Gap of a frustration-free condensate with 4 modes

N bosons with annihilators a, b, c, d have the Hamiltonian H/N, where H = 3B₁†B₁ + B₂†B₂ + 3B₃†B₃ + 3B₄†B₄ + 2B₅†B₅ + B₆†B₆ + B₇†B₇ and
B₁ = a² − ac
B₂ = a² − d²
B₃ = 2ab − b²
B₄ = ab − bd
B₅ = ac − d²
B₆ = b² − 4c²
B₇ = bc − 2c²
Bound the least nonzero level Δ as N → ∞.

All bounds are rounded outwards (lower ones down, upper ones up). The percentage width comes from the printed bounds.

H is a sum of positive terms hᵢⱼ, one for each pair of particles. On monomials in the creation operators it acts by differentiation, and is an integer matrix. Two particles: H = [[8,−3,−2], [−6,5,−4], [−2,−2,6]] on a²,ac,d²; H = [[15,−12,0,−3,0], [−6,8,0,0,−8], [0,0,1,0,−4], [−3,0,0,3,0], [0,−8,−2,0,40]] on ab,b²,bc,bd,c²; and H = 0 on any other pair. So a pair term has norm at most 42.223.

Upper bounds. A condensate φ on which every B vanishes has zero energy. Move one boson to an eigenvector of the weighted sum of ∇B∇Bᵀ/|φ|². That state is an eigenstate of H/N up to an error of order 1/√N, so each nonzero eigenvalue x is at least Δ. For example, by amplitudes a:b:c:d,
1:2:1:1 has [[69,−24,−1,−20], [−24,29,−34,0], [−1,−34,73,−4], [−20,0,−4,24]]/7, x(49x³ − 1365x² + 11110x − 22600) = 0, so Δ ≤ 3.056.

Lower bounds. H² sums products of pair terms that coincide (≥ 0), share one particle (T) or are disjoint (R ≥ 0). If T + tR ≥ κH for n particles and some fixed t, averaging over the n-subsets of N particles gives T + tR(n − 3)/(N − 3) ≥ κH(N − 2)/(n − 2). For large N the left side is at most H², so Δ ≥ κ/(n − 2). For n = 3, κ is the least generalized eigenvalue away from the zero mode. On the classes of connected states on which H acts:
the 17 states connected to a³: κ = −18.98
a²d,acd,d³: H = [[8,−3,−6], [−6,5,−12], [−2,−2,18]], T = [[8,8,−72], [16,16,−144], [−24,−24,216]], κ(κ − 12) = 0, κ = 0
That proves nothing.

Lower bounds on Δ as n grows. Knabe's version uses only the n-particle gap ε and the pair term's norm, and the other columns are κ/(n − 2):
n | largest matrix | gap ε of H ≥ | Knabe (ε − 42.223)/(n − 2) | t = 0 | t = 1 | t = 100 | seconds
3 | 17 | 1.907 | none | fails (≈ −19) | fails (≈ −19) | fails (≈ −19) | 0.03
4 | 35 | 2.869 | none | fails (≈ −13) | fails (≈ −9.1) | fails (≈ −8.8) | 0.03
5 | 56 | 6.115 | none | fails (≈ −7.9) | fails (≈ −5.3) | 2.74 | 0.03
7 | 120 | 15.26 | none | fails (≈ −4.6) | fails (≈ −1.3) | 3.023 | 0.06
10 | 286 | 26.42 | none | fails (≈ −2.5) | 1.79 | 3.039 | 0.3

So 3.039 ≤ Δ ≤ 3.056, a width of 0.56% of the upper bound. A worst state (uncertified) at n = 10, t = 100 has mean composition 13:53:13:21%, against 14.3:57.1:14.3:14.3% for the best condensate above.